The low levels of He₄H⁸⁺ as a square pyramid

Nuclei 1–4 (charge 2) are at height z = 0, 1.4 from the z axis, at azimuths 0°, 90°, 180° and 270°; nucleus 5 (charge 1) is at (0,0,1.2). They are held fixed. An electron in ℝ³, at distances r₁, …, r₅ from them, has H = −½Δ − 2/r₁ − 2/r₂ − 2/r₃ − 2/r₄ − 1/r₅ in atomic units. Which levels lie below −3.51125, and in what order?

Bounds are rounded outwards (lower ones down, upper ones up). Gaps come from the printed bounds.

The point group C₄v makes the sites within {1–4} equivalent. Its 5 symmetry sectors are named here by a function that belongs to each, about the centroid, (s) being the invariant one and φ the azimuth; (x,y) is 2-fold. The second level of (s) is called 2(s). One s orbital on each of the 5 sites spans 2×(s), (x,y) and (x²−y²), and the 15 p orbitals span 3×(s), 4×(x,y), (xy), 2×(x²−y²) and (sin 4φ).

The table gives the distances Rᵢⱼ and, from their unrounded values, the potential of the other charges Zⱼ and ⟨H⟩ (rounded up) in each nucleus's own 1s orbital.
site | to 1 | to 2 | to 3 | to 4 | to 5 | Σ Zⱼ/Rᵢⱼ | 1s energy
1 | 0 | 1.98 | 2.8 | 1.98 | 1.84 | 3.28 | −5.27
5 | 1.84 | 1.84 | 1.84 | 1.84 | 0 | 4.34 | −4.52

By Birman–Schwinger, the levels below −(2.65)²/2 are as many as the eigenvalues above 2.65 of Σ ZᵢPᵢₙ/n, where Zᵢ is site i's charge and Pᵢₙ projects on its shell n of Sturmians (hydrogen orbitals with exponent 2.65) in the inner product of −½Δ + 3.51125. Past shell N, replacing 1/n by 0 can only lower that count, and by 1/(N+1) only raise it. The larger count is finite once 9/(N+1) < 2.65, from N = 3 on. Interval arithmetic gives these numbers of levels in each sector, and of states in all:
N | (s) | (x,y) | (x²−y²) | others | states | time
2 | ≥0 | ≥0 | ≥0 | ≥0 | ≥0 | 10 ms
3 | 1–5 | 0–5 | 0–3 | 0–2 | 1–20 | 40 ms
4 | 2–3 | 1–2 | 0–1 | 0–1 | 4–9 | 50 ms
6 | 3 | 1 | 1 | 0 | 6 | 80 ms
So exactly 6 states, not counting spin, lie below −3.51125.

Moving the exponent from 2.65 until a count changes encloses each level E.
level | N=4 (0.1 s) | N=8 (0.3 s) | N=13 (3.8 s) | functions | last gap/(−E)
1(s) | [−6.31, −5.33] | [−5.91, −5.79] | [−5.873, −5.846] | 607 | 0.5%
2(s) | [−4.65, −3.63] | [−4.295, −4.225] | [−4.271, −4.253] | 607 | 0.4%
3(s) | [−4.01, −2.66] | [−3.694, −3.603] | [−3.667, −3.646] | 607 | 0.6%
1(x,y) | [−6.03, −4.21] | [−5.36, −5.16] | [−5.295, −5.245] | 1022 | 1%
1(x²−y²) | [−5.86, −3.12] | [−4.95, −4.67] | [−4.860, −4.783] | 555 | 2%
Of 7 pairs of levels in different sectors, these columns order 1, 7 and 7. N = 13 proves 1(s) < 1(x,y) < 1(x²−y²) < 2(s) < 3(s).

The first excitation, to 1(x,y), costs between 0.551 and 0.628.

With all lengths times 0.5, N = 13 gives 1(s) in [−10.0029, −9.9940], 1(x,y) in [−7.567, −7.547], 1(x²−y²) in [−5.439, −5.404], 2(s) in [−6.1154, −6.1120] and 3(s) in [−4.7113, −4.7097]. So on the way 1(x²−y²) crosses 2(s).